Choosing moments to bound the energy of the diphenylmethyl radical in the Pariser–Parr–Pople model

The molecule is C₁₃H₁₁, with the SMILES [CH](c1ccccc1)c1ccccc1. Its 13 carbons, numbered in that order, have one π orbital each, and the 14 bonds are 1–2–…–7, 8–9–10–11–12–13, 1–8, 2–7 and 8–13. The Hamiltonian is H = −t Σ hᵢⱼ + U Σ nᵢ↑nᵢ↓ + Σ Vᵢⱼ(nᵢ − 1)(nⱼ − 1), where hᵢⱼ = Σσ (c†ᵢσ cⱼσ + h.c.) hops along a bond. Here t = 2.4 eV and U = 8 eV. The geometry is idealized as flat, with bonds of 1.4 Å, regular rings, radial bonds from the rings and 120° angles in the chains; 8–1–2–3 and 2–1–8–13 are trans. The last sum has each pair of atoms once. At r Å apart, Vᵢⱼ is the screened form U/(2√(1 + 0.6117r²)) rounded to 0.01 eV, which at the shortest distances gives 2.70 eV at 1.40 Å, 1.87 eV at 2.42 Å and 1.66 eV at 2.80 Å.

E₀ is the lowest energy of this finite lattice model with 13 π electrons. Which of nine families of constraints raise a lower bound on it most?

Bounds are rounded outwards (lower ones down, upper ones up), and in the table of candidates, shares between 1.5% and 2% are rounded down. Unless stated otherwise, gaps and percentages come from the printed numbers.

The Hückel levels are ±5.367, ±4.800, ±3.394, ±2.400 (three times) and 0 eV, so 13 free electrons leave an open shell, with one in the orbital at 0 eV, at a total of −41.52 eV. With the interaction, the best determinant found gives E₀ ≤ −24.462 eV, and a matrix-product state of bond dimension 200 gives E₀ ≤ −26.758 eV. Their difference, 2.296 eV, serves as the correlation energy.

A ground state chosen with total Sᶻ = ½ makes the matrix ⟨A†B⟩ positive semidefinite for A, B in any list of operators, and has ⟨A†(Σnᵢ − 13)⟩ = ⟨A†(Sᶻ − ½)⟩ = 0, so the least ⟨H⟩ under these conditions is a lower bound. The first list has 1, cᵢσ, nᵢ, nᵢ↑nᵢ↓, cᵢ↑cᵢ↓, the spins Sᵢ and their adjoints. Averaging over particle–hole conjugation and the symmetry (2↔8, 3↔13, 4↔12, 5↔11, 6↔10, 7↔9) leaves 344 unknown moments, and the bound is −41.522 eV, which up to rounding is no better than dropping the interaction. No state has the optimal moments found. They make atom 2 empty, single and double with probabilities p₀ = 0.000, p₁ = 1.000 and p₂ = 0.000, for which Cauchy–Schwarz limits √(⟨h₁₂⟩² + ⟨h₂₃⟩² + ⟨h₂₇⟩²) to √(8p₁)(√p₀ + √p₂) = 0.00, yet they have √(1.068² + 1.114² + 1.114²) = 1.90.

At atom 2 the equations of motion are
  [c₂↑, H] = −2.4c₁↑ − 2.4c₃↑ − 2.4c₇↑ + 8n₂↓c₂↑ + φc₂↑,
  [n₂↓c₂↑, H] = 8n₂↓c₂↑ + φn₂↓c₂↑ − 2.4(n₂↓c₁↑ − S⁻₂c₁↓ + c†₁↓c₂↑c₂↓) − 2.4(n₂↓c₃↑ − S⁻₂c₃↓ + c†₃↓c₂↑c₂↓) − 2.4(n₂↓c₇↑ − S⁻₂c₇↓ + c†₇↓c₂↑c₂↓),
where φ = 2.7(n₁ − 1) + 2.7(n₃ − 1) + 2.7(n₇ − 1) + 1.87(n₄ − 1) + … is the potential of the other atoms.
They suggest some of these nine candidates, each taken together with adjoints, spin-rotated images and i ↔ j:
- Hubbard operators: nᵢ↓cᵢ↑ on the 13 atoms
- bond hops: c†ᵢσ cⱼσ′ on the 14 bonds
- spin-dressed electrons: Sᶻᵢcⱼ↑ + S⁻ᵢcⱼ↓ on the 14 bonds
- charge-dressed electrons: nᵢcⱼ↑ on the 14 bonds
- spin twists: Sᵢ×Sⱼ on the 14 bonds
- assisted hops: Σσ (nᵢ,−σ − ½)c†ᵢσ cⱼσ on the 14 bonds
- distant spin dressings: Sᶻᵢcₖ↑ + S⁻ᵢcₖ↓ on the 17 pairs i, k two bonds apart
- two-site density matrices: ρ ⪰ 0 on the 14 bonds
- three-site density matrices: ρ ⪰ 0 on the 17 connected triples

Each round tries every candidate left. The table gives the share of the remaining gap that it closes, and the best is kept. A row ends when its family is kept, and too large means over 3500 moments. We stop after six rounds. Figures for sets whose bounds aren't printed use unrounded values.

candidate | round 1 | round 2 | round 3 | round 4 | round 5 | round 6
Hubbard operators | 80% | 28%
bond hops | 84%
spin-dressed electrons | 0% | 28% | 38%
charge-dressed electrons | 50% | 3% | 21% | 25%
spin twists | 0% | 0.4% | 1% | 1% | 1% | 0.2%
assisted hops | 36% | 13% | 14% | 7% | 5% | 9%
distant spin dressings | 0% | 1.8% | 17% | 14% | too large | too large
two-site density matrices | 27% | 0% | 0.1% | 8% | 3% | 0%
three-site density matrices | 68% | 8% | 13% | 22% | 15%

round | added | moments | largest block | seconds for the kept set | E₀ ≥ | gap/correlation energy
1 | bond hops | 942 | 28 | 1.6 | −29.099 | 102%
2 | Hubbard operators | 1048 | 28 | 2.0 | −28.443 | 73%
3 | spin-dressed electrons | 1511 | 28 | 3.9 | −27.810 | 46%
4 | charge-dressed electrons | 2278 | 42 | 14 | −27.545 | 34%
5 | three-site density matrices | 2769 | 42 | 22 | −27.430 | 29%
6 | assisted hops | 3493 | 42 | 33 | −27.369 | 27%

The spin-dressed electrons work together with the bond hops: they raise the bound by under 0.001 eV in round 1, but by 0.654 eV in round 2. Once the bond hops are in, the gain from Hubbard operators falls from 11.800 eV to 0.656 eV. Leaving one family out of the final set multiplies its gap by 1.58 (bond hops), 1.43 (Hubbard operators), 1.67 (spin-dressed electrons), 1.19 (charge-dressed electrons), 1.22 (three-site density matrices) and 1.10 (assisted hops).

Here are some uncertified moments of the optima found, beside the symmetry-averaged trial state's. Some spin correlations are left out.

moment | round 1 | round 2 | round 6 | trial state
⟨n₁↑n₁↓⟩ | 0.128 | 0.114 | 0.128 | 0.128
⟨n₂↑n₂↓⟩ | 0.156 | 0.167 | 0.178 | 0.187
⟨n₃↑n₃↓⟩ | 0.141 | 0.137 | 0.155 | 0.167
⟨n₄↑n₄↓⟩ | 0.145 | 0.147 | 0.163 | 0.171
⟨n₅↑n₅↓⟩ | 0.143 | 0.142 | 0.159 | 0.168
⟨h₁₂⟩ | 1.062 | 0.989 | 0.973 | 0.920
⟨h₂₃⟩ | 1.108 | 1.063 | 1.061 | 1.082
⟨h₂₇⟩ | 1.109 | 1.064 | 1.062 | 1.084
⟨h₃₄⟩ | 1.253 | 1.248 | 1.270 | 1.276
⟨h₄₅⟩ | 1.206 | 1.190 | 1.196 | 1.208
⟨S₁·S₂⟩ | – | – | −0.184 | −0.156
⟨S₂·S₃⟩ | – | – | −0.198 | −0.192
⟨S₂·S₇⟩ | – | – | −0.199 | −0.193
⟨S₃·S₄⟩ | – | – | −0.290 | −0.272

The mean occupations per one-electron orbital, each rounded on its own, are:

level | round 1 | round 2 | round 6 | trial state
−5.367 | 1.902 | 1.979 | 1.962 | 1.955
−4.800 | 1.986 | 1.965 | 1.959 | 1.952
−3.394 | 1.956 | 1.924 | 1.925 | 1.921
−2.400 | 1.952 | 1.855 | 1.883 | 1.904
0.000 | 1.000 | 1.000 | 1.000 | 1.000
2.400 | 0.048 | 0.145 | 0.117 | 0.096
3.394 | 0.044 | 0.076 | 0.075 | 0.079
4.800 | 0.014 | 0.035 | 0.041 | 0.048
5.367 | 0.098 | 0.021 | 0.038 | 0.045

With the multipliers checked in interval arithmetic, the families kept give −27.369 ≤ E₀ ≤ −26.758 eV. For the plain Hubbard model on the same graph, in units of t, here is the bracket with the first list and Hubbard operators, and the share of it that one more family closes.

model | Hubbard, U = 1t | Hubbard, U = 2t | Hubbard, U = 4t
E₀ ≤ | −14.318 | −11.773 | −8.039
E₀ ≥ | −14.476 | −12.280 | −9.180
bond hops | 0% | <0.1% | 0%
spin-dressed electrons | 50% | 54% | 51%
charge-dressed electrons | 29% | 26% | 20%
spin twists | 0% | 0% | 0%
assisted hops | 0% | 0% | 0%
distant spin dressings | 29% | 25% | 20%
two-site density matrices | 0% | 0% | 0%
three-site density matrices | 9% | 11% | 14%